Error bounds on the spin population of C in triplet SiC

SiC has a bond of 1.71 Å, with z pointing from Si to C. Ĥ is the Coulomb Hamiltonian of 8 electrons (12 more are frozen) in 8 orbitals: 5σ² 6σ² 2π³ 7σ¹ of Hartree–Fock (ROHF) in cc-pVTZ, and the 3 virtual combinations closest to the STO-3G space. Its rounded integrals define a finite-basis problem, not the continuum one. Energies are in mEh, with totals counted from E(ROHF) = −326.623 Eh. The spin-averaged Fock levels are 5σ −831 (64% on C), 6σ −461 (87% on Si), 2π −332/−171, 7σ −199 (88% on C), 3π 202/204 and 8σ 580 (65% on Si). Percentages are uncertified weights of orbitals on atoms and, below, of vectors in excitations i → a of the ROHF determinant (only the largest are listed).

ψ is the lowest of 592 ³B₂ states (in C₂v), and A is the spin population of C, n↑ − n↓ on that atom for the largest S_z. Operators are projected on these states. Atomic orbitals are the valence STO-3G functions, projected on the active orbitals and Löwdin-orthogonalized. Enclose ⟨A⟩ in ψ from the means E, a and standard deviations σ, Δ of Ĥ, A in trial states φ: configuration interaction truncated by excitation rank. A sharp floor under the second level may be used. Bounds are rounded outwards. Widths are taken from the printed bounds; other table entries, intermediate steps and diagnostics use unrounded values.

As an exception, ratios quoted in the text come from the printed numbers. Bounds on sin θ are rounded up, and the worst-case cos θ down.

The one-electron matrix of n↑ has the rounded eigenvalues 0 (×4), 1 (×4). Filling the unrounded ones from either end with 5 up spins and 3 down spins gives A₋ = −2 ≤ A ≤ A₊ = 4. Shell by shell, ROHF gives 0.7926 (2π) + 0.8833 (7σ) ≈ 1.676. The determinant's Δ² = 0.824² is 60% 2π → 3π, 24% 5σ → 8σ and 8.4% 7σ → 8σ, and its σ² = 284² is 25% 2π² → 3π², 18% 5σ 2π → 3π 8σ and 9.6% 2π 7σ → 3π 8σ. The second ³B₂ level (58% 6σ → 7σ), rounded down, is β = 69. A verified Cholesky factorization of Ĥ − β plus a rank-one term proves that only ψ lies below it (this step needs the whole matrix, and is not timed below).

Write ψ = φ cos θ + χ sin θ, with χ ⊥ φ. Any admixture of levels above β adds to the spread of φ's energy, so (Temple, Eckart) tan θ ≤ σ/(β − E), which for CISD is 98.99/(69 + 72.6): at worst, sin θ = 0.573 and cos θ = 0.8195. If B ⪰ 0 has mean b in φ, Cauchy–Schwarz gives ⟨B⟩ ≥ ⟨ψ|B|φ⟩²/b ≥ (b cos θ − Δ sin θ)²/b for a positive bracket (Weinhold). Here a = 1.667 and Δ = 0.9245. For B = A + 2 the bracket is 3.667×0.8195 − 0.9245×0.573 = 2.475, so ⟨A⟩ ≥ −2 + 2.475²/3.667 ≈ −0.33. For B = 4 − A the bracket is 2.333×0.8195 − 0.9245×0.573 = 1.382, so ⟨A⟩ ≤ 4 − 1.382²/2.333 ≈ 3.19.

The same steps for each trial state, with the milliseconds taken to find it, give:
φ | dimension | ms | E | σ | a | Δ | sin θ ≤ | lower | upper
ROHF | 1 | <0.1 | 0.0 | 284 | 1.676 | 0.824 | 0.972 | A₋ | A₊
CIS | 14 | 0.3 | −5.2 | 278 | 1.774 | 0.805 | 0.967 | −1.99 | A₊
CISD | 91 | 1 | −72.6 | 99.0 | 1.667 | 0.925 | 0.573 | −0.33 | 3.19
CISDT | 288 | 5 | −75.4 | 69.2 | 1.666 | 0.931 | 0.432 | 0.30 | 2.76
CISDTQ | 502 | 20 | −78.1 | 17.3 | 1.650 | 0.945 | 0.118 | 1.38 | 1.90
CISDTQ5 | 582 | 33 | −78.2 | 5.98 | 1.650 | 0.946 | 0.0407 | 1.56 | 1.74

Every interval contains the ROHF value, 1.676, so the direction of the correlation shift is not decided. ⟨A⟩ is positive, as CISDT is the first to prove. The width at CISDTQ5 is 6.9 times 0.0260, the distance from ROHF's 1.6759 to the uncertified true 1.6499.

Diagonalization (uncertified) gives E₀ = −78.18 and ⟨A⟩ = 1.6499, and locates the slack. For some of the trial states, the table compares the bound on sin θ that an exact E₀ would allow with the true value, and then shows what the error χ is made of and how much it changes ⟨A⟩:
φ | E − E₀ | Eckart's √((E − E₀)/(β − E₀)) | true sin θ | χ | unsigned cosine of χ and (A − a)φ | linear term, sin 2θ ⟨χ, Aφ⟩ | ⟨A⟩ − a
CISD | 5.5 | 0.20 | 0.069 | 39% triples | 0.11 | −0.014 | −0.017
CISDT | 2.7 | 0.14 | 0.047 | 80% quadruples | 0.17 | −0.014 | −0.016
CISDTQ | 0.12 | 0.029 | 0.0070 | 86% 5-fold excitations | 0.036 | −0.00048 | −0.00051
CISDTQ5 | 0.012 | 0.0090 | 0.0020 | 97% 6-fold excitations | 0.025 | −9.5×10⁻⁵ | −9.7×10⁻⁵

At CISDT, the bound on sin θ is 9.2 times the truth: it allows for an error only 147 above E₀, while the root-mean-square excitation is 1480. For CISDT, (A − a)φ is 91% singles and χ mainly quadruples, and taking the two as parallel overstates the linear term 5.9-fold.

With CISDTQ5's sin θ ≤ 0.0407, other observables are bounded too:
observable | range | ROHF | a | Δ | lower | upper
quadrupole moment Θ_zz, ½Σq(3z² − r²) over all charges q, about the centre of nuclear charge (in ea₀²) | [−21.3, 21.8] | −0.87 | −0.56 | 5.69 | −1.06 | −0.05
valence population of C, the number of electrons in its atomic orbitals | [1, 7] | 4.41 | 4.35 | 0.817 | 4.27 | 4.43

Varying Si–C, with new orbitals, CISDTQ5 gives:
Si–C | β − E | σ | sin θ ≤ | range | a | Δ | lower | upper
1.50 Å | 152 | 4.46 | 0.0294 | [−2, 4] | 1.67 | 0.931 | 1.61 | 1.73
1.71 Å | 147 | 5.98 | 0.0407 | [−2, 4] | 1.65 | 0.946 | 1.56 | 1.74
2.00 Å | 131 | 7.18 | 0.0548 | [−2, 4] | 1.69 | 0.922 | 1.58 | 1.80
2.30 Å | 105 | 6.50 | 0.0616 | [−2, 4] | 1.78 | 0.835 | 1.66 | 1.90
2.70 Å | 68 | 3.76 | 0.0552 | [−2, 4] | 1.81 | 0.669 | 1.72 | 1.89